Relaxation rate of a birth–death process with cooperatively repressed production

A count n = 0, 1, 2, … rises by one at rate b(n) = 2n + 100/(n² + 16) (division + cooperatively repressed production) and falls by one at rate d(n) = 0.05n(n − 1)(n − 2) + 4 min(n, 2) (three-body loss + service). Bound the generator's gap Δ, with no cut-off on n.

Bounds are rounded outwards (lower ones down, upper ones up), and the constant B in Hardy's inequality is rounded up. Percentages come from the printed bounds.

For any observable f, the differences f(n+1) − f(n) decay under a tridiagonal matrix whose row n is −d(n), a(n) = b(n) + d(n+1), −b(n+1). Constants drop out, so its lowest level is Δ. A positive trial vector with successive ratios v(n) gives Chen's Barta-type bound Δ ≥ inf κ(n), κ = a(n) − d(n)/v(n−1) − b(n+1)v(n).
With v = 1, κ = (3n⁶ + 3n⁵ + 53n⁴ − 83n³ − 600n² + 1904n − 8880)/[20(n² + 2n + 17)(n² + 16)] for n ≥ 2, and runs 161/68, 49/17, −0.7, −0.225, 0.486, 1.52, …. Its least value is at n = 2, and gives no bound.

From π(n+1)/π(n) = b(n)/d(n+1), the equilibrium π runs 0.073, 0.114, 0.112, 0.122, 0.132, 0.134, 0.119, 0.090, 0.056, 0.029, 0.013, 0.0046, …, with median 4 and peaks at 1 and 5. Hardy's inequality gives Δ ≥ 1/(4B), where B is the largest product of a tail's probability and the resistance Σ1/(πb) between it and the median. From the unrounded π, the largest on each side are 0.187 × 2.92 for n ≤ 1 and 0.313 × 1.28 for n ≥ 6. So Δ ≥ 1/(4 × 0.547) ≥ 0.457.

To force κ ≥ x, take p(n) = b(n+1)v(n) from the pivots p(n) = a(n) − x − b(n)d(n)/p(n−1). Long values of b, d and a are shown to five digits, but used unrounded:
n | b | d | a | p at x = 1.45, rounded down | at 1.47, up
0 | 6.25 | 0 | 10.25 | 8.8 | 8.78
1 | 134/17 | 4 | 270/17 | 10.84 | 10.83
2 | 9 | 8 | 17.3 | 9.207 | 9.182
3 | 10 | 8.3 | 19.2 | 8.735 | 8.691
4 | 11.125 | 9.2 | 22.125 | 8.957 | 8.879
5 | 510/41 | 11 | 1084/41 | 9.712 | 9.559
6 | 181/13 | 14 | 843/26 | 10.9 | 10.57
7 | 202/13 | 18.5 | 2622/65 | 12.51 | 11.68
8 | 17.25 | 24.8 | 50.45 | 14.8 | 12.36
9 | 1846/97 | 33.2 | 6114/97 | 18.88 | 10.45
10 | 605/29 | 44 | 4545/58 | 28.29 | −10.94
11 | 3114/137 | 57.5 | 96.730 | – | –
As p(10) ≥ b(11), continue with v = 1. Then κ(11 + j) − 1.45 ≥ (3j⁶ + 201j⁵ + 5634j⁴ + 84405j³ + 709989j² + 3161848j + 5767120)/[20(j² + 24j + 160)(j² + 22j + 137)] ≥ 0, so Δ ≥ 1.45. The pivot −10.94 shows that a finite block has a level at or below 1.47, so Δ ≤ 1.47.

The same two tests, with x optimized:
pivots kept | tail v | Δ ≥ | Δ ≤ | width over the best upper bound | seconds
2 | 1 | none | 6.79 | – | 0.2
4 | 1 | 0.472 | 3.25 | 190% | 0.2
6 | 1 | 0.752 | 2.00 | 85% | 0.2
9 | 1 | 1.411 | 1.513 | 7.0% | 0.2
11 | 1 | 1.4566 | 1.4658 | 0.63% | 0.2
13 | 1 | 1.45974 | 1.46024 | 0.034% | 0.2
15 | 1 | 1.45987 | 1.45990 | 0.0021% | 0.2

So 1.45987 ≤ Δ ≤ 1.45990, a width of 0.0021% of the upper bound. Hardy reaches 31% of that bound. The test function n has ⟨b⟩/Var n ≈ 11.7/6.59, about 1.22 times that bound (uncertified).